Rydberg blockade on a 22-site patch of the honeycomb lattice, at detuning Δ = 1

22 atoms sit on a triangular grid of spacing 1 (dots are empty):
   1   2   .   .
 .   .   3   .
   4   5   .   .
 6   .   7   8
   9  10   .  11
12   .  13  14
  15  16   .  17
 .   .  18  19
   .  20   .   .
 .   .  21  22
A radius of 1.3 blockades 25 pairs. No such pair may be doubly excited. In units of half the Rabi frequency, H = −Σ σˣᵢ − Δk on the allowed configurations, where k counts excited atoms and Δ = 1. Bound the lowest energy E₀.

Bounds, including those on Hψ/ψ, ⟨k⟩ and the cliques' levels, are rounded outwards (lower ones down, upper ones up). Widths come from the printed bounds.

Keeping the blockade only inside the cliques {1,2}, {3,5}, {4,6}, {7,8}, {9,10}, {11,14}, {12,15}, {13,16}, {17,19}, {18,20}, {21,22} enlarges the space, which can only lower the energy. Each clique is then a superatom whose drive grows as √size, with lowest level −(1 + √(1 + 4×2))/2 = −2, so E₀ ≥ −11×2 = −22.

Off-diagonal elements are ≤ 0, so E₀ ≥ min Hψ/ψ for any ψ > 0 (Barta). The N(k) configurations with k excitations leave at most F(k) atoms free to be excited. Take ψ = 1ᵏ. Then Hψ/ψ (last column) is lowest for an excited set that leaves the most free:
k | N | such a set | its free atoms | F | −k − k − F ≥
0 | 1 | {} | {1…22} | 22 | −22
1 | 22 | {1} | {3…22} | 20 | −22
2 | 206 | {1,3} | {4,6…22} | 18 | −22
3 | 1076 | {1,3,4} | {7…22} | 16 | −22
4 | 3451 | {1,3,4,22} | {7…20} | 14 | −22
5 | 7048 | {1,3,4,20,22} | {7…17,19} | 12 | −22
6 | 9201 | {1,3,4,19,20,22} | {7…16} | 10 | −22
7 | 7518 | {1,3,4,7,9,11,13} | {15,17…22} | 7 | −21
8 | 3676 | {1,3,4,7,9,11,13,15} | {17…22} | 6 | −22
9 | 1002 | {1,3,4,7,9,11,13,15,17} | {18,20,21,22} | 4 | −22
10 | 136 | {1,3,4,7,9,11,13,15,17,18} | {21,22} | 2 | −22
11 | 8 | {1,3,4,7,9,11,13,15,17,18,21} | {} | 0 | −22
So this ψ gives E₀ ≥ −22.00. From above, ψ = 1ᵏ weights the rows by N×1ᵏ ≈ 1, 22, 206, 1076, 3451, 7048, 9201, 7518, 3676, 1002, 136, 8. The unrounded weights give ⟨k⟩ ≥ 6.010, so E₀ ≤ −(1 + 2/1)⟨k⟩ ≤ −18.03.

Now let ψ be any function of k. Barta gives E₀ ≥ −21.77 if every ratio r(k) = ψ(k+1)/ψ(k) has F(k)r(k) ≤ 21.77 − k − k/r(k−1). Rounding each down:
  r(0) = 21.77/22 → 0.989
  r(1) = (21.77 − 1 − 1/0.989)/20 → 0.987
  r(2) = (21.77 − 2 − 2/0.987)/18 → 0.985
  r(3) = (21.77 − 3 − 3/0.985)/16 → 0.982
  r(4) = (21.77 − 4 − 4/0.982)/14 → 0.978
  r(5) = (21.77 − 5 − 5/0.978)/12 → 0.971
  r(6) = (21.77 − 6 − 6/0.971)/10 → 0.959
  r(7) = (21.77 − 7 − 7/0.959)/7 → 1.067
  r(8) = (21.77 − 8 − 8/1.067)/6 → 1.045
  r(9) = (21.77 − 9 − 9/1.045)/4 → 1.039
  r(10) = (21.77 − 10 − 10/1.039)/2 → 1.072
and finally 21.77 − 11 − 11/1.072 ≈ 0.51 ≥ 0. This is a tridiagonal eigenproblem with squared off-diagonals (k+1)F(k) = 22, 40, 54, 64, 70, 72, 70, 56, 54, 40, 22. Rayleigh's upper bound replaces F(k) by its mean (k+1)N(k+1)/N(k), giving 22, 2²×206/22 ≈ 37.5, 3²×1076/206 ≈ 47.0, 4²×3451/1076 ≈ 51.3, 5²×7048/3451 ≈ 51.1, 6²×9201/7048 ≈ 47.0, 7²×7518/9201 ≈ 40.0, 8²×3676/7518 ≈ 31.3, 9²×1002/3676 ≈ 22.1, 10²×136/1002 ≈ 13.6, 11²×8/136 ≈ 7.12.

Barta's and Rayleigh's bounds, each optimized separately, with parameters counted after symmetry and widths relative to the 7.8377 that driving provably gains below −11:
  ψ(k), from the two tridiagonal eigenvalues (11 parameters): [−21.7608, −18.0804], 47%
  a factor per excited atom (11 parameters, 0.1 s): [−22.0000, −18.4523], 45%
  × a function of k (21 parameters, 0.6 s): [−21.2832, −18.4685], 36%
  × a factor per free atom (31 parameters, 1 s): [−19.5412, −18.7243], 10%
  × pair factors at distance 2 in the blockade graph (43 parameters, 5 s): [−19.3916, −18.7326], 8.4%
  eigenvector (all 33,345 configurations, 0.2 s): [−18.8378, −18.8377]

Elsewhere ψ(k) gives [−4.95, −4.69] at Δ = −4, [−15.45, −12.95] at Δ = 0, [−29.89, −25.65] at Δ = 2 and [−221.10, −220.35] at Δ = 20. For large Δ the ends approach −11Δ − 22/Δ and −11Δ − 7.12/Δ.